A particle in an undecomino with two partitions

· A · ·
B C D E
F G H ·
I J K ·

A to K are unit squares. Walls of zero thickness stand between C and D and between I and J. Bound the lowest eigenvalue λ of the continuum −∇² in the lettered region, with ψ = 0 on its walls. Then bound the probabilities of some well-occupied squares.

Bounds, including those on probabilities, are rounded outwards (lower ones down, upper ones up). Gaps and the probabilities' ranges come from the printed bounds.

Enlarging the region lowers λ, so the enclosing 4×4 box gives λ ≥ π²(1/16 + 1/16) ≥ 1.233. Rounding it into a disc of the same area 11 also lowers it (Faber–Krahn), so λ ≥ 2.4048²π/11 ≥ 1.651. Along a wall-to-wall chord of length ℓ, the kinetic energy is at least π²/ℓ² per unit probability. Summed over the axis-parallel chords through a point, 1/ℓ² is 1/16 + 1/9 = 25/144 in G; 1/9 + 1/9 = 2/9 in F and H; 1/16 + 1/4 = 5/16 in C and J; 1/9 + 1/4 = 13/36 in B, D and K; 1/16 + 1 = 17/16 in A; 1/9 + 1 = 10/9 in I; and no less in E. So λ ≥ 25π²/144 ≥ 1.713.

The inscribed 2×2 rectangle BCFG gives λ ≤ π²/2 ≤ 4.935. A better trial state mixes the normalized ground states of four rectangles, each extended by zero: u₁ on BCFG (2×2, level 4.935), u₂ on GHJK (2×2, level 4.935), u₃ on ACGJ (1×4, level 10.49) and u₄ on FGH (3×1, level 10.97). Where they overlap, (∫uᵢuⱼ, ∫∇uᵢ·∇uⱼ) is (0.101, −0.500) for u₁u₂; (0.509, 1.58) for u₁u₃; (0.486, 1.74) for u₁u₄ and u₂u₄; (0.360, 1.12) for u₂u₃; (0.415, 0.712) for u₃u₄. These are rounded to the safe side, and ψ = 10u₁ + 10u₂ + u₃ + u₄ has ∫ψ² ≥ 259.85 and ∫|∇ψ|² ≤ 1033.484, so λ ≤ 3.978.

Hersch's method gives each shared edge its own number p, and adds p∫ψ² over that edge to the energy on one side and −p∫ψ² on the other, which changes nothing in total. Each square then separates into intervals with these Robin coefficients at their ends (∞ at walls), and λ is at least the lowest square's level. The table gives each interval's two coefficients and its ground state, with rounded constants and coordinates measured within the square, and adds up the exact levels, each rounded down.

square | x ends: ground state | y ends: ground state | level ≥
A | (∞, ∞): sin(πx) | (−2.6, ∞): sinh(2.57(1−y)) | 9.869 − 6.604 = 3.265
B | (∞, −0.6): sin(1.05x) | (−0.3, ∞): sin(1.35(1−y)) | 1.108 + 1.829 = 2.937
C | (0.6, ∞): sin(1.88(1−x)) | (−1, 2.6): sinh(0.813(1−y) + 0.32) | 3.533 − 0.662 = 2.871
D | (∞, 2.6): sin(2.40x) | (−1.8, ∞): sinh(1.68(1−y)) | 5.744 − 2.819 = 2.925
E | (−2.6, ∞): sinh(2.57(1−x)) | (∞, ∞): sin(πy) | −6.604 + 9.869 = 3.265
F | (∞, −0.6): sin(1.05x) | (2.6, 0.3): sin(1.32y + 0.47) | 1.108 + 1.750 = 2.858
G | (0.6, 0.6): cos(1.04x − 0.52) | (1.1, 1): cos(1.33y − 0.69) | 1.089 + 1.777 = 2.866
H | (−0.6, ∞): sin(1.05(1−x)) | (0.5, 1.8): cos(1.31y − 0.37) | 1.108 + 1.710 = 2.818
I | (∞, ∞): sin(πx) | (∞, −2.6): sinh(2.57y) | 9.869 − 6.604 = 3.265
J | (∞, 0.4): sin(1.79x) | (∞, −1.1): sinh(0.553y) | 3.206 − 0.307 = 2.899
K | (−0.4, ∞): sin(1.26(1−x)) | (∞, −0.5): sin(1.17y) | 1.598 + 1.358 = 2.956

Hence λ ≥ 2.818, set by H. Subdividing tightens this. Each row below uses the optimal p on its grid for the lower bound, and Rayleigh–Ritz with piecewise biquadratic functions for the upper one. Graded parts grow as 1:3:5:… from both ends.

parts per side | numbers p | functions | lower | upper | gap/upper | time
1 | 12 | 25 | 2.878 | 3.534 | 19% | 30 ms
2 equal | 68 | 137 | 3.046 | 3.444 | 12% | 40 ms
4 equal | 312 | 625 | 3.178 | 3.397 | 6.4% | 60 ms
8 equal | 1328 | 2657 | 3.258 | 3.373 | 3.4% | 0.2 s
8 graded | 1328 | 2657 | 3.305 | 3.357 | 1.5% | 0.2 s
16 graded | 5472 | 10945 | 3.335 | 3.352 | 0.51% | 0.9 s

The certificate's 2.818 closes 67% of the gap between the chords' 1.713 and the upper bound 3.352.

Add a potential ±v where the ground state has probability P. As a trial state it gives λ(±v) ≤ λ ± vP, so with λ ≤ 3.352, Hersch's lower bounds on λ(+v) and λ(−v) confine P.

place | v | λ(+v) ≥ | λ(−v) ≥ | proved range of P | best trial state
G | 1 | 3.697 | 2.914 | 34.5% to 43.8% | 39.1%
F | 1 | 3.441 | 3.177 | 8.9% to 17.5% | 13.0%
H | 1 | 3.433 | 3.185 | 8.1% to 16.7% | 12.2%
C | 1 | 3.431 | 3.190 | 7.9% to 16.2% | 11.9%